Is Seidl's plan optimal for five electrons with a softened Coulomb repulsion?

On a continuous line, the unit cells from x = 0 to 10 have constant densities ρ = A 0.1, B 0.1, C 0.2, D 0.4, E 0.6, F 0.9, G 0.8, H 0.9, J 0.6, K 0.4. Pairs at distance d repel with w = 1/√(d² + 2.25). V is the least mean repulsion of any plan, a joint distribution of the 5 positions with density ρ.

Bounds on V are rounded outwards (lower ones down, upper ones up), and percentages come from the printed numbers. Numbers after “at least” are rounded down, and those after “within” up, as is the constant κ.

With ∫xρ = 30.6 and ∫x²ρ ≈ 210.07, the mean d² of a pair is at most (1/2)(210.07 − 936.36/5) ≈ 11.4, which would need a fixed centre of mass. As w is falling and convex in d², V ≥ 2.706.

The running totals of ρ are 0.1, 0.2, 0.4, 0.8, 1.4, 2.3, 3.1, 4, 4.6, 5. Seidl's plan puts particles where they reach t, t + 1, t + 2, t + 3 and t + 4, for t uniform in (0, 1), moving linearly through
t | positions | repulsion, at the unrounded positions
0 | 0, 4.33, 5.67, 6.88, 8 | 3.156
0.1 | 1, 4.5, 5.78, 7, 8.17 | 3.261
0.2 | 2, 4.67, 5.89, 7.11, 8.33 | 3.408
0.3 | 2.5, 4.83, 6, 7.22, 8.5 | 3.487
0.4 | 3, 5, 6.13, 7.33, 8.67 | 3.580
0.6 | 3.5, 5.22, 6.38, 7.56, 9 | 3.623
0.8 | 4, 5.44, 6.63, 7.78, 9.5 | 3.623
1 | 4.33, 5.67, 6.88, 8, 10 | 3.580
Integrating over t gives V ≤ 3.5161. The plan would be optimal if w were convex in d, but w is concave below d ≈ 1.06. The tangent at d = 1.91 stays under w down to 0, and using it on that stretch makes w convex and gives V ≥ 3.4768. The two differ because neighbours come within 1.13.

A plan on cell centres becomes a continuous one, with the same distances, when all particles slide together across their cells. This one gives V ≤ 3.571:
probability | cells | d | repulsion, rounded
0.1 | AEFHJ | 4, 5, 7, 8, 1, 3, 4, 2, 3, 1 | 3.028
0.1 | BEGGJ | 3, 5, 5, 7, 2, 2, 4, 0, 2, 2 | 3.322
0.2 | CFFHJ | 3, 3, 5, 6, 0, 2, 3, 2, 3, 1 | 3.567
0.4 | DFGHK | 2, 3, 4, 6, 1, 2, 4, 1, 3, 2 | 3.536
0.2 | EEGHJ | 0, 2, 3, 4, 2, 3, 4, 1, 2, 1 | 4.041

For a lower bound, take any plan and round each coordinate up or down at random, independently and without bias, to a mesh of spacing h. That adds a variance of h²/6 on average, so if w″ ≤ κ the repulsion rises by at most κh²/6 for each pair, or 5κh²/3 in all. Here w″ peaks at d² = 3.375, and κ = 0.06 suffices. Whatever the plan, each cell's weight goes equally to its ends, giving node occupations m. So for any potential u on the nodes, the rounded plan costs at least the mesh bound, Σmu + min(repulsion − Σu), minimized over all their configurations. For h = 1, with an optimal u rounded:
x = 0, 1, 2, 3, 4, 5, 6, 7, 8, 9, 10: m = 0.05, 0.1, 0.15, 0.3, 0.5, 0.75, 0.85, 0.85, 0.75, 0.5, 0.2; u = 0, 0.129, 0.282, 0.508, 0.821, 1.056, 1.195, 1.195, 1.051, 0.738, 0.43
Rounded down, Σmu is 4.6848 and the minimum is −1.1621, with particles at 3, 5, 6, 8 and 8.

Finer meshes, with upper bounds from sliding plans across cells of side h (the best of which stands for V in gap/V), give
h | nodes | mesh bound | 5κh²/3, rounded up | V ≥ | V ≤ | gap/V | time
1 | 11 | 3.522 | 0.100 | 3.422 | 3.571 | 4.2% | 0.03 s
1/2 | 21 | 3.519 | 0.025 | 3.494 | 3.531 | 1.1% | 0.1 s
1/4 | 41 | 3.5162 | 0.0063 | 3.5099 | 3.5198 | 0.28% | 2 s

The best of these bounds are 3.5099 ≤ V ≤ 3.5161, so Seidl's plan is within 0.18%, but not proved optimal. Changing the range in w = 1/√(d² + s), and taking the better of the mesh h = 1/4 and the bounds from Seidl's plan:
s | V ≥ | V ≤ | Seidl's plan | which is
0.25 | 4.4710 | 4.4711 | 4.4711 | optimal, as the tangent at d = 0.64 leaves w unchanged at all its distances
1 | 3.9971 | 3.9995 | 3.9995 | within 0.061%, but not proved optimal
6.25 | 2.7477 | 2.7511 | 2.7559 | too high by at least 0.17%
20.25 | 1.8613 | 1.8625 | 1.8692 | too high by at least 0.35%